Ground-state energy of a 2:1 mixture of vortices with Z = 1 and 5 in 2 dimensions

Classical vortices of the species P and Q, with charges Z = 1 and 5, fill a plane in the proportions 2:1. The pair energy is −Z_i Z_j ln r. A rigid background of charge density −1 neutralizes them, so a formula unit takes the area 7. Bound E₀, the infimum of the energy per formula unit P₂Q over all periodic arrangements, with any cell.

Bounds are rounded outwards (lower ones down, upper ones up). Gaps and other differences come from the printed bounds.

Spread each charge over a disc of radius a. That can only lower the repulsions, and the smeared system's field energy is nonnegative. Undoing the self-energy and the change in the background's attraction leaves (Z²/2)(ln a − 1/4) − πZa²/4 per particle (Onsager, Lieb and Narnhofer). With one radius for all, the best area is ΣZ²/ΣZ = 27/7, so a = 1.108 and E₀ ≥ −8.740 (bounds use the unrounded a). It's better to let each cover just the background that it neutralizes, which gives Z²(½ ln a − 3/8):
species | a | bound per particle | number
P | 0.56419 | −0.6611825 | 2
Q | 1.2616 | −6.4705749 | 1
The sum is E₀ ≥ −7.79294.

Neutral crystals can coexist as thick slabs, and their energies add. The table gives Ewald energies per particle. It has the pure crystals and the best compounds tried (overall or for this composition), whose free parameters are tuned within a range.
formula | structure type | if unmixed | change | value, at most
P | triangular | – | – | −0.6605587
Q | triangular | – | – | −6.4549809
PQ | checkerboard | −3.5577698 | −0.0039 | −3.5616797
PQ₂ | double rows (b/a = 3.73) | −4.5235068 | −0.0023 | −4.5257826
PQ₂ | snub square | −4.5235068 | −0.0014 | −4.5248906
P₂Q | double rows (b/a = 2.43) | −2.5920328 | 0.0037 | −2.5883806
P₂Q | centred honeycomb | −2.5920328 | 0.018 | −2.5737918
P₂Q | snub square | −2.5920328 | 0.18 | −2.4150802
The lowest combination with the right composition is P + PQ, with E ≤ −7.78391. Here PQ is p4mm with a = 2.449, P at (0, 0), Q at (1/2, 1/2). This state is 0.00903 above the better smearing bound. Overlaps account (from unrounded values) for 0.9% (P–P), 9.5% (P–Q) and 2.6% (Q–Q), and field energy for the rest.

More generally, replace each pair energy by a smooth h_ij(r) that is no larger. If the matrix of Fourier transforms ĥ_ij(k) is positive semidefinite, the sum of h over all pairs and self-pairs is a sum of squares over k, so keeping k = 0 alone gives E₀ ≥ [Σ n_i n_j ∫(h_ij − v_ij)/7 − Σ n_i h_ii(0)]/2, where n = 2, 1 and v_ij is the true pair energy. A semidefinite program takes h_ij as a Gaussian-smoothed pair energy plus a polynomial in r² times a Gaussian, and interval arithmetic verifies it. Its dual is the relaxed optimum, a set of neighbour shells (uncertified, and counted only above 0.02 neighbours) that no crystal need have. The uniform discs aren't among these functions, which is why a low degree can do worse. The table has the nearest shell of each kind of pair. Gaps are relative to ΣZ² = 27, the coupling of a formula unit.
method | P around P | Q around P | Q around Q | lower bound | gap | seconds (per Gaussian width)
one radius | – | – | – | −8.740 | 3.5% | –
own radii | – | – | – | −7.79294 | 0.033% | –
degree 3 | 6.44 at 1.18 | 19.9 at 2.27 | – | −7.8697 | 0.32% | 0.7
degree 7 | 1.62 at 1.04 | 3.11 at 1.76 | 3.14 at 2.48 | −7.79316 | 0.034% | 1.1
degree 15 | 2.14 at 1.07 | 2.7 at 1.75 | 3.09 at 2.44 | −7.78587 | 0.0073% | 2.0
degree 25 | 2.13 at 1.07 | 2.71 at 1.75 | 3.08 at 2.44 | −7.78578 | 0.0069% | 3.3
So −7.78578 ≤ E₀ ≤ −7.78391. For comparison, P has 6 P around P at 1.07; PQ has 4 P around P at 2.45, 4 Q around P at 1.73 and 4 Q around Q at 2.45.

Do the species mix? For one species with Z = 1 at density 1, the same method proves an energy ε of at least −0.66055872 per particle. By scaling, a fully separated state, whatever its crystals, has E ≥ Σ n Z²(ε + ¼ ln Z) ≥ −7.77610, and the pure crystals above give E ≤ −7.77609. The combination above is lower, so mixing saves between 0.00781 and 0.00969 per formula unit.